Weighted clusters for the spin-1 Heisenberg model on a bond-depleted simple cubic lattice, J = (1, 0.5, 1, 1)

Spins 1 sit on an infinite simple cubic lattice with 1/3 of its bonds removed. Its 3D cell has four sites (A1, A2, B1, B2), and A1(1,0,0) is A1 shifted by (1,0,0) cells. Each cell's eight bonds form four symmetry classes:
class 1, J₁ = 1: A1–A1(1,0,0), A2–A2(1,0,0) (making chains)
class 2, J₂ = 0.5: B1–B2, B1–B2(0,−1,0) (making chains)
class 3, J₃ = 1: A1–A2, A1–A2(0,1,0) (making chains)
class 4, J₄ = 1: A1–B2(0,0,1), A2–B1 (making dimers)
H = Σ J Sᵢ·Sⱼ counts each bond once, with ħ = 1. Bound the ground-state energy per site, e.

Bounds are rounded outwards (lower ones down, upper ones up). Gaps and percentages come from the printed numbers.

Let c₁, c₂, c₃, c₄ be the means of ⟨S·S⟩ over each class. Then e = 0.5 c₁ + 0.25 c₂ + 0.5 c₃ + 0.5 c₄. Adding angular momenta shows 2c₃ + c₄ ≥ −4 on a three-arm star (A1, A2, A2(0,1,0), B2(0,0,1)), 2c₂ + c₄ ≥ −4 on a three-arm star (B1, A2, B2, B2(0,−1,0)) and 2c₁ + c₃ + c₄ ≥ −5 on a four-arm star (A1, A2, A1(1,0,0), A1(−1,0,0), B2(0,0,1)). Multiplying by 0.125, 0.125 and 0.25 and summing gives e ≥ −2.2500.

Any state bounds e from above. These repeat a unit along the given cell vectors, perhaps with commuting or disjoint gates on top, so that interval arithmetic can evaluate them on the infinite lattice.
optimized unit | repeated by | e ≤
eight unentangled spins | (2,0,0) (0,1,0) (0,0,1) | −1.75 + 10⁻⁶
eight spins with 16 commuting gates exp(−iθSᶻSᶻ), one a bond, in local axes | (2,0,0) (0,1,0) (0,0,1) | −1.9650
two 8-site clusters | (2,0,1) (2,0,−1) (0,1,0) | −1.8921
two 8-site clusters joined by four 3-site and two 2-site gates | (2,0,1) (2,0,−1) (0,1,0) | −1.9424

For Anderson's cluster bound, spread one cell's total couplings, 2 for c₁, 1 for c₂, 2 for c₃ and 2 for c₄, over the matching terms in a cluster, to make an operator W. Averaged over its symmetry copies, ⟨W⟩ = 4e in the ground state, so e ≥ λ/4 for its lowest eigenvalue λ. The weights can be tuned, and other terms added with weights that cancel over equivalent places, since neither changes that average. These are four of 16 clusters tried with tuned weights, each the best trade-off of bound and simplicity in its size range, except II, picked as a weaker contrast:
I, A1 with its five neighbours and two further sites: A1, B2(0,0,1), A1(1,0,0), A1(−1,0,0), A2, A2(0,1,0), B1(0,0,1), B1(0,1,1)
II, a class-4 bond with five of its six neighbours and one further site: A1, B2(0,0,1), A1(−1,0,0), A2, A2(0,1,0), B1(0,0,1), B1(0,1,1), B2(−1,0,1)
III, a class-4 bond with its six neighbours and one further site: A1, B2(0,0,1), A1(−1,0,0), A2, A2(0,1,0), A1(1,0,0), B1(0,0,1), B1(0,1,1), B2(−1,0,1)
IV, A1 with its five neighbours and four further sites: A1, B2(0,0,1), A1(1,0,0), A1(−1,0,0), A2, A2(0,1,0), B1(0,0,1), B1(0,1,1), B2(1,0,1), B2(−1,0,1)

The table has certified lower bounds on e, with the number of free weights in brackets. The gap is from a row's best bound to the best trial state's energy, relative to that energy's magnitude, 1.9650.
cluster | sites | bonds by class | equal weights | tuned weights | added pair terms | added four-site terms | gap | seconds
I | 8 | 2+2+2+1 | −2.1366 | none free | none free | none free | 8.7% | <0.1
II | 8 | 1+2+2+2 | −2.2871 | −2.2296 (1) | −2.2296 (4) | none free | 13% | 0.5
III | 9 | 2+2+2+2 | −2.2262 | −2.1359 (2) | −2.1348 (12) | not run | 8.6% | 2
IV | 10 | 2+2+2+3 | −2.2544 | −2.1355 (1) | −2.1348 (4) | not run | 8.6% | 8
On III, tuned weights close 35% of the gap from −2.2262 and added pair terms 0.42%.

Number the sites of I from 1 to 8. Equal weights put 1 for c₁ on 1–3, 1–4; 0.5 for c₂ on 2–7, 2–8; 1 for c₃ on 1–5, 1–6; 2 for c₄ on 1–2. For total Sᶻ = 0, 1, 2, 3, 4, W's lowest levels are −8.5462, −8.5462, −8.5462, −8.3147, −7.9624, and no other sector goes below the least of them. Interval Cholesky factorization proves W ≥ −8.5462, so e ≥ −2.1366.

The best lower bound is the table's entry for III with added pair terms, whose certificate isn't printed. So −2.1348 ≤ e ≤ −1.9650, which is 0.2150 to 0.3848 below the unentangled state's −1.75. Quantum Monte Carlo on 1440 sites at temperature 1/20 gives an uncertified −1.9971 ± 0.0004, 81% of the way from the lower bound to the upper.
uncertified mean | optimum of cluster III | best trial state | difference × coefficient in e
c₁ | −1.1500 | −1.0782 | 0.0359
c₂ | −1.2983 | −1.1509 | 0.0369
c₃ | −1.1609 | −1.0782 | 0.0414
c₄ | −1.3095 | −1.1983 | 0.0556
The last column adds up to 0.1698, which is cluster III's gap.

Reusing cluster I, without added terms, at other values of J₂ gives these bounds, beside its uncertified means:
J₂ | e ≥ | c₁ | c₂ | c₃ | c₄
−0.1 | −1.8767 | −1.12 | 0.90 | −1.12 | −1.42
0.1 | −1.8891 | −1.12 | −1.17 | −1.12 | −1.41
0.3 | −2.0099 | −1.14 | −1.24 | −1.14 | −1.37
0.7 | −2.2672 | −1.16 | −1.32 | −1.16 | −1.29
0.9 | −2.4008 | −1.17 | −1.35 | −1.17 | −1.25
1.3 | −2.6740 | −1.18 | −1.38 | −1.18 | −1.19
Used as a trial state at another J₂, the original ground state has energy e + (0.5 c₂)(J₂ − 0.5), which can't be below that row's bound. Since e ≤ −1.9650, J₂ = 1.3 gives c₂ ≥ (−2.6740 + 1.9650)/0.4 ≥ −1.773 and J₂ = 0.1 gives c₂ ≤ (−1.8891 + 1.9650)/(−0.2) ≤ −0.379.